The Hartree–Fock weight in germane, from energy moments

Germane, GeH₄, is a regular tetrahedron with twofold axes x, y and z. It has Ge–H = 1.54 Å. Ĥ is the Coulomb Hamiltonian of 8 electrons (28 more are frozen) in 8 orbitals: 4a₁² 4t₂⁶ of Hartree–Fock (RHF) in cc-pVDZ, and the 4 virtual combinations closest to the STO-3G space. Its rounded integrals define a finite-basis problem, not the continuum one. Energies are in mEh, with totals counted from E(RHF) = −2077.643 Eh. The Fock levels are 4a₁ −738 (59% on Ge), 4t₂ −471 (60% on H), 5a₁ 384 (60% on H) and 5t₂ 431 (61% on Ge). Percentages are uncertified weights of orbitals on sets of like atoms and, below, of vectors in excitations i → a of the RHF determinant (only the largest are listed).

ψ is the lowest of 468 ¹A states (in D₂), with energy E₀. Bound w = |⟨Φ|ψ⟩|², for the RHF determinant Φ, from its Lanczos coefficients a_k (diagonal) and b_k, which encode its energy moments, and a sharp floor under the second level. Bounds are rounded outwards. Widths are taken from the printed bounds; other table entries, intermediate steps and diagnostics use unrounded values.

As exceptions, (V/D)², the share of the variance and the share of the slack come from the printed numbers.

The second ¹A level (87% 4t₂ → 5t₂), rounded down, is β = 531. A verified Cholesky factorization of Ĥ − β plus a rank-one term proves that only ψ lies below it (this step needs the whole matrix, and is not timed below). So w is Φ's whole weight below 531. These are the heaviest excitations in ψ, each with the norm V and mean energy D of its part of ĤΦ, and the first-order weight (V/D)² (all uncertified):
excitation | coupling V | energy D | (V/D)² | weight in ψ
4t₂² → 5t₂² | 155 | 1260 | 0.015 | 0.017
4t₂² → 5a₁ 5t₂ | 110 | 1294 | 0.0072 | 0.0098
4a₁ 4t₂ → 5a₁ 5t₂ | 119 | 1556 | 0.0058 | 0.0087
4t₂² → 5a₁² | 83 | 1306 | 0.0040 | 0.0055
4a₁² → 5t₂² | 71 | 1784 | 0.0016 | 0.0014

Their V² make up 96% of the variance, b₁² = 254.23². With a₁ = 0, Cantelli's inequality gives w ≥ 531²/(531² + 254.23²) ≈ 0.813. Next, a₂ = 1245.95, so the Ritz values are 622.975 ∓ √(622.975² + 254.23²) = −49.88 and 1295.83. As E₀ is below the first, averaging (Ĥ − 1295.83)² in Φ gives w ≤ (254.23² + 1295.83²)/1345.71² ≈ 0.963 (Gauss). For the other side, the pivots of the Lanczos matrix minus β start from d₁ = −531, with d₂ = 1245.95 − 531 + 254.23²/531 = 836.7. Closing the chain with a* = β + b₂²/d₂ = 531 + 425.22²/836.7 = 747.1 makes β an eigenvalue, with the levels −59.8, 531 and 1521.8 (Gauss–Radau) and the lowest eigenvector (1, −0.2350, 0.1239). No spectrum with these moments has less weight below β (Chebyshev–Markov–Stieltjes), so w ≥ 1/(1 + 0.2350² + 0.1239²) ≈ 0.934.

Repeating this for 6 steps (0.5 ms to find a_k and b_k), the lowest levels also enclose E₀ (Lehmann, Ritz). The last column uses the uncertified w = 0.95551:
k | a_k | b_k | d_k | a* | E₀ ≥ | E₀ ≤ | w ≥ | w ≤ | width/(1 − w)
1 | 0 | 254 | −531 | 409 | −121.8 | 0 | 0.813 | 1 | 4.2
2 | 1246 | 425 | 837 | 747 | −59.8 | −49.8 | 0.934 | 0.963 | 0.65
3 | 2108 | 643 | 1361 | 835 | −54.15 | −53.17 | 0.9526 | 0.9566 | 0.090
4 | 2559 | 919 | 1724 | 1021 | −53.59 | −53.45 | 0.95507 | 0.95574 | 0.015
5 | 2614 | 1110 | 1593 | 1305 | −53.521 | −53.493 | 0.95541 | 0.95558 | 0.0038
6 | 2913 | 1145 | 1608 | 1346 | −53.5089 | −53.5030 | 0.955490 | 0.955529 | 0.00088

At k = 3, 73% of the slack is in the lower bound, whose spectrum puts 0.010 at 531. The true second level has no weight, and the heaviest excited levels have 0.025 at 1055 (31% 4t₂² → 5a₁ 5t₂), 0.0067 at 1104 (60% 4t₂² → 5t₂²) and 0.0046 at 1386 (52% 4a₁ 4t₂ → 5a₁ 5t₂), uncertified. Lowering β to 239 or 63 would leave w ≥ 0.945 or 0.904. Knowing E₀ = −53.51 would give Eckart's w ≥ 531/584.51 ≈ 0.908, and Gordon's w ≤ 1/(1 + (53.51/254.23)²) ≈ 0.958, and then [0.9519, 0.9558] at k = 2, [0.95518, 0.95555] at k = 3 and [0.955465, 0.955519] at k = 4.

Varying Ge–H, with new orbitals each time:
Ge–H | b₁ | a₂ | b₂ | β | w ≥ (Cantelli) | w at k = 2 | w later | heaviest excitation
1.30 Å | 252 | 1590 | 449 | 669 | 0.875 | [0.961, 0.977] | [0.9714, 0.9735] at k = 3 | 1.3% 4t₂² → 5t₂²
1.54 Å | 254 | 1246 | 425 | 531 | 0.813 | [0.934, 0.963] | [0.9526, 0.9566] at k = 3 | 1.7% 4t₂² → 5t₂²
1.80 Å | 263 | 972 | 429 | 370 | 0.664 | [0.867, 0.940] | [0.9184, 0.9209] at k = 4 | 2.5% 4t₂² → 5t₂²
2.10 Å | 273 | 751 | 448 | 180 | 0.302 | [0.674, 0.905] | [0.8460, 0.8496] at k = 5 | 4.5% 4t₂² → 5a₁ 5t₂
2.50 Å | 283 | 564 | 469 | −15 | none | [0.149, 0.854] | [0.6958, 0.6997] at k = 7 | 11% 4t₂² → 5a₁ 5t₂

So w falls at each step from 1.30 Å to 2.50 Å.